Casimir inequalities for the spin-1 Heisenberg bond-alternating chain

Each cell n ∈ ℤ has spins aₙ and bₙ of length 1 (ħ = 1), and

H = Σₙ [−aₙ·bₙ + 2 bₙ·aₙ₊₁].

Bound the ground-state energy per cell, e, in exact rationals by adding angular momenta.

Bounds and percentage ranges are rounded outwards (lower ends down, upper ends up). The gap and percentages come from the printed bounds.

Averaged over n, let x = ⟨aₙ·bₙ⟩ and y = ⟨bₙ·aₙ₊₁⟩, so that e = −x + 2y. A block here is two groups of spins, with one coupling inside each and one between them. The pairs in a group of total length A add up to [A(A + 1) − Σs(s + 1)]/2, and groups of lengths A ≥ B have a scalar product in [−B(A + 1), AB]. A block's lowest level is a linear inequality on the means, and a linear program combines these.

Single bonds give x ≤ 1 and y ≥ −2, so e ≥ −1 − 4 = −5. Such blocks of three, four, five or six gain nothing in x and y alone.

All two-group blocks of up to six among seven consecutive spins (ordered a₁, b₁, a₂, …), with 9 unknowns, stay at −5.

From above, take products of blocks in which two groups at full length are coupled to their least total spin. The projection theorem gives the moments, and a bond between blocks has their product. Periods of 1, 2, 3 and 4 cells were searched.
- Single spins, repeated every two cells: point a₁, b₁ up and a₂, b₂ down. Then x = 1 and y = −1, so e ≤ −3.
- Pairs, repeated every cell: couple b₁ with a₂ to a singlet, so that ⟨b₁·a₂⟩ = −2. Then x = 0 and y = −2, so e ≤ −4.
- Up to five spins: nothing lower was found.

Numerically, locally translation-invariant density matrices on 7 spins certify e ≥ −4.304 (0.5 s for the best cluster tried), and a matrix-product state of bond dimension 32 certifies e ≤ −4.289 (0.6 s). The gap between the rational bounds −5 and −4 is 1.00, about 23% of |e| ≈ 4.289. By the numerical bounds, the rational lower bound's own error is 69 to 72% of that gap.

The matrix-product state has x = 0.531 and y = −1.879 (uncertified). Its excess over −5 is the sum of each inequality's slack times its multiplier:

inequality | slack | multiplier | product
x ≤ 1 | 0.469 | 1 | 0.469
y ≥ −2 | 0.121 | 2 | 0.242

These products, from the rounded means, add up to 0.711.